Casimir inequalities for the spin-(½, 2, ½, ½, ½) Heisenberg Lieb ladder

Each cell n ∈ ℤ has spins aₙ, bₙ, cₙ, dₙ and fₙ of lengths ½, 2, ½, ½ and ½ (ħ = 1), and

H = Σₙ [aₙ·dₙ + dₙ·aₙ₊₁ + cₙ·fₙ + fₙ·cₙ₊₁ + 2 (aₙ·bₙ + bₙ·cₙ)].

Bound the ground-state energy per cell, e, in exact rationals by adding angular momenta.

Bounds and percentage ranges are rounded outwards (lower ends down, upper ends up). The gap and percentages come from the printed bounds.

Averaged over n, let x = ⟨aₙ·dₙ + cₙ·fₙ + dₙ·aₙ₊₁ + fₙ·cₙ₊₁⟩/4 and y = ⟨aₙ·bₙ + bₙ·cₙ⟩/2, so that e = 4x + 4y. A block here is two groups of spins, with one coupling inside each and one between them. The pairs in a group of total length A add up to [A(A + 1) − Σs(s + 1)]/2, and groups of lengths A ≥ B have a scalar product in [−B(A + 1), AB]. A block's lowest level, averaged over its images under the lattice's symmetries, is a linear inequality on the means, and a linear program combines these.

Single bonds give x ≥ −3/4 and y ≥ −3/2, so e ≥ −3 − 6 = −9.

Blocks of three spins:
- a₁·(b₁ + d₁) ≥ −½×(5/2 + 1), so x + y ≥ −7/4 (the last optimum had −9/4).
Then e = 4(x + y) ≥ −7. An optimal point is x = −1/2, y = −5/4. Such blocks of four, five or six gain nothing in x and y alone.

All two-group blocks of up to six among seven consecutive spins (ordered a₁, b₁, c₁, d₁, f₁, a₂, …), with 13 unknowns, stay at −7.

From above, take products of blocks in which two groups at full length are coupled to their least total spin. The projection theorem gives the moments, and a bond between blocks has their product. Periods of 1 and 2 cells were searched.
- Single spins, repeated every cell: point a₁, c₁ up and b₁, d₁, f₁ down. Then x = −1/4 and y = −1, so e ≤ −5.
- Pairs, repeated every cell: couple b₁ with c₁ to total spin 3/2, pointing down, so that ⟨b₁·c₁⟩ = −3/2, ⟨bᶻ₁⟩ = −9/5 and ⟨cᶻ₁⟩ = 3/10; point a₁ up and d₁, f₁ down. Then x = (−2×3/20 − 2×1/4)/4 = −1/5 and y = (−9/10 − 3/2)/2 = −6/5, so e ≤ −28/5 = −5.6.
- Up to five spins, repeated every cell: couple b₁ with a₁ + c₁ (spin 1) to total spin 1, pointing up, so that, for example, ⟨a₁·b₁⟩ = −3/2, ⟨bᶻ₁⟩ = 3/2 and ⟨aᶻ₁⟩ = −1/4; point d₁, f₁ up. Then x = −1/8 and y = −3/2, so e ≤ −13/2 = −6.5.

Numerically, locally translation-invariant density matrices on 9 spins certify e ≥ −6.7564 (1 s for the best cluster tried), and a matrix-product state of bond dimension 32 certifies e ≤ −6.7492 (0.8 s). The gap between the rational bounds −7 and −13/2 is 0.500, about 7.4% of |e| ≈ 6.7492. By the numerical bounds, the rational lower bound's own error is 48 to 51% of that gap.

The matrix-product state has x = −0.242 and y = −1.446 (uncertified).

With coupling J on the y bonds, e = 4x + 2Jy. Other blocks then matter too:
- d₁·(a₁ + a₂) ≥ −½×(1 + 1), so x ≥ −1/2.
- a₂·(d₁ + b₂ + d₂) ≥ −½×(3 + 1), so 2x + y ≥ −2.

J | optimal x, y | e ≥
0 to 1 | −1/2, −1 | −2 − 2J
1 to 4 | −1/4, −3/2 | −1 − 3J